Lattice gas on the ruby lattice, with a hard core, V₂, V₃ and V₄

The infinite ruby lattice has sites (−1,−1), (2,−1), (1,1), (3,1), (−1,2), (1,3), repeated with periods (5,0) and (0,5), with metric R² = x² + xy + y². Each site has an occupation n = 0 or 1, and H = Σ V nᵢnⱼ, counting each pair once, with couplings labelled by symmetry class. No two particles may form a pair of class 1.

class | R² | example | pairs per site
1 | 3 | (2,−1) to (1,1) | 1
2 | 4 | (1,1) to (3,1) | 1
3 | 7 | (4,−1) to (1,1) | 1
4 | 9 | (−2,1) to (1,1) | 1

Bound the least energy per site E₀ at each density θ from 0 to close packing, for (V₂, V₃, V₄) = (6, 2, 3), (5, 5, 1), (20, 2, −17) and (6, 3, −1).

With spatial averages θ = ⟨n⟩ and P = ⟨nᵢnⱼ⟩, the energy per site is E = V₂P₂ + V₃P₃ + V₄P₄. An inequality that holds in every state of a small cluster can be averaged over all the cluster's symmetry images. That makes it a linear constraint on these moments in any configuration, periodic or not. Below, a, b, c, … are the values on a cluster's sites, in order, and brackets give the classes of their pairs. Coexisting domains of two structures attain the chord between their points (θ, E). Kanamori's method proves a chord to be E₀ by writing E minus the chord as a sum of nonnegative terms.

For (6, 2, 3), E = 6P₂ + 2P₃ + 3P₄. A search of periodic cells suggests these structures, with moments (θ, P₂, P₃, P₄):
I: the empty lattice; (0, 0, 0, 0); E = 0
II: particles only at (4,−3), (−1,−1), (1,1), (6,3), (2,4), (−2,6), with periods (10,0), (0,10) (24-site cell); (1/4, 0, 0, 0); E = 0
III: particles only at (−1,−1), (1,1), (2,4), (3,6), with periods (5,0), (−5,10) (12-site cell); (1/3, 0, 1/6, 0); E = 1/3
IV: particles only where y ≡ 1, 4, 7, 8 mod 10 (12-site cell); (1/2, 1/6, 1/3, 1/2); E = 19/6

Chord I–II is exact, as E = 6P₂ + 2P₃ + 3P₄ ≥ 0.
On the rectangle a (2,−1), b (4,−1), c (1,1), d (3,1) [ac, bd excluded; ab, cd in class 2; ad, bc in 3], the integer N = a+b+c+d has ⟨N⟩ = 4θ and ⟨N²⟩ = 4θ + 4P₂ + 4P₃, so (N−1)(N−2) ≥ 0 gives L₁ = 1 − 4θ + 2P₂ + 2P₃ ≥ 0.
Chord II–III is exact, as E − (4θ − 1) = L₁ + 4P₂ + 3P₄ ≥ 0.
On the triangle a (−2,1), b (1,1), c (−1,2) [ac, bc excluded; ab in 4], (a+b+c−1)(a+b+c−2) ≥ 0 gives L₂ = 1 − 3θ + P₄ ≥ 0.
On (1,1), (3,1), (1,3) [all pairs in class 2], (a+b+c−1)(a+b+c−2) ≥ 0 gives L₃ = 1 − 3θ + 3P₂ ≥ 0.
Chord III–IV is exact, as E − (17θ − 16/3) = L₁ + 3L₂ + (4/3)L₃ ≥ 0.
On (−2,1), (1,1) [in class 4], L₄ = ⟨a(1−b)⟩ = θ − P₄ ≥ 0.
Also 1/2 − θ = (1/2)L₂ + (1/2)L₄, so IV is close-packed.

So at chemical potential μ the ground state has θ = 1/4 for 0 < μ < 4 and θ = 1/3 for 4 < μ < 17. A linear program at fixed θ also bounds E₀, starting from the range that the one-site moment leaves each term alone (Fréchet's inequalities). The table gives its bound at the θ of II, III and IV as larger clusters are admitted, and the worst gap there, relative to |E| = 19/6 of IV.

θ | 1/4 | 1/3 | 1/2 | gap
each term alone (Fréchet) | 0 | 0 | 0 | 100%
plus L on ≤ 3 sites | 0 | 0 | 5/2 | 21%
plus L on ≤ 4 sites | 0 | 1/3 | 19/6 | 0

For (5, 5, 1), E = 5P₂ + 5P₃ + P₄. The candidates are:
I: θ = 0, E = 0
II: θ = 1/4, E = 0
III: θ = 1/3, E = 5/6
V: particles only where x ≡ 2, 4 mod 5 (6-site cell); (1/2, 1/2, 0, 1/2); E = 3

Chord I–II is exact, as E = 5P₂ + 5P₃ + P₄ ≥ 0.
Chord II–III is exact, as E − (10θ − 5/2) = (5/2)L₁ + P₄ ≥ 0.
Chord III–V is exact, as E − (13θ − 7/2) = (5/2)L₁ + L₂ ≥ 0.
So θ = 1/4 for 0 < μ < 10 and θ = 1/3 for 10 < μ < 13. At θ = 1/2 the linear program's bound, with Fréchet's inequalities always kept, drops from 3 to 4/3 without L₁ and 5/2 without L₂. No other single L matters there.

For (20, 2, −17), E = 20P₂ + 2P₃ − 17P₄. The candidates are:
I: θ = 0, E = 0
VI: particles only where 4x − y ≡ 2, 14 mod 15 (18-site cell); (1/6, 0, 0, 1/6); E = −17/6
VII: particles only where 4x − y ≡ 1, 9, 12, 13 mod 15 (18-site cell); (1/3, 0, 1/6, 1/3); E = −16/3
IV: θ = 1/2, E = −9/2

Chord I–VI is exact, as E + 17θ = 17L₄ + 20P₂ + 2P₃ ≥ 0.
On a (1,−2), b (4,−1), c (1,1), d (3,1) [bd excluded; cd in 2; bc in 3; ac in 4; ab in a further class 6, with R² = 13; ad in a further class 7, with R² = 19], N = b+c+d−a has ⟨N⟩ = 2θ and ⟨N²⟩ = 4θ + 2P₂ + 2P₃ − 2P₄ − 2P₆ − 2P₇, so N(N−1) ≥ 0 gives θ + P₂ + P₃ − P₄ − P₆ − P₇ ≥ 0. On a (4,−1), b (1,1), c (3,1), d (−1,2), e (1,3), f (2,4) [ac, bd, ef excluded; bc, be, ce in 2; ab, cf, de in 3; ae, bf, cd in 6; ad, af, df in 7], N = a+b+c+d+e+f has ⟨N⟩ = 6θ and ⟨N²⟩ = 6θ + 6P₂ + 6P₃ + 6P₆ + 6P₇, so (N−1)(N−2) ≥ 0 gives 1 − 6θ + 3P₂ + 3P₃ + 3P₆ + 3P₇ ≥ 0. Adding these two with weights 3 and 1 cancels P₆ and P₇ and leaves L₅ = 1 − 3θ + 6P₂ + 6P₃ − 3P₄ ≥ 0.
Chord VI–VII is exact, as E − (−15θ − 1/3) = 16L₄ + (1/3)L₅ + 18P₂ ≥ 0.
Chord VII–IV is exact, as E − (5θ − 7) = L₁ + 6L₃ + 17L₄ ≥ 0.
So θ = 1/6 for −17 < μ < −15 and θ = 1/3 for −15 < μ < 5.

For (6, 3, −1), E = 6P₂ + 3P₃ − P₄. The candidates are:
I: θ = 0, E = 0
VI: θ = 1/6, E = −1/6
VIII: particles only at (−1,−3), (1,1), (2,4), with periods (5,0), (−5,10) (12-site cell); (1/4, 0, 0, 1/12); E = −1/12
VII: θ = 1/3, E = 1/6
IV: θ = 1/2, E = 3/2

Chord I–VI is exact, as E + θ = L₄ + 6P₂ + 3P₃ ≥ 0.
Chord VI–VIII is exact, as E − (θ − 1/3) = (1/3)L₅ + 4P₂ + P₃ ≥ 0.
Chord VIII–VII is exact, as E − (3θ − 5/6) = (1/2)L₁ + (1/3)L₅ + 3P₂ ≥ 0.
Chord VII–IV is exact, as E − (8θ − 5/2) = (3/2)L₁ + L₃ + L₄ ≥ 0.
So θ = 1/6 for −1 < μ < 1, θ = 1/4 for 1 < μ < 3 and θ = 1/3 for 3 < μ < 8. At θ = 1/2 the linear program's bound drops from 3/2 to 1 without L₁ and 1 without L₃. No other single L matters there.

The searches whose results were kept took 0.08 s, with candidate clusters and inequalities already listed.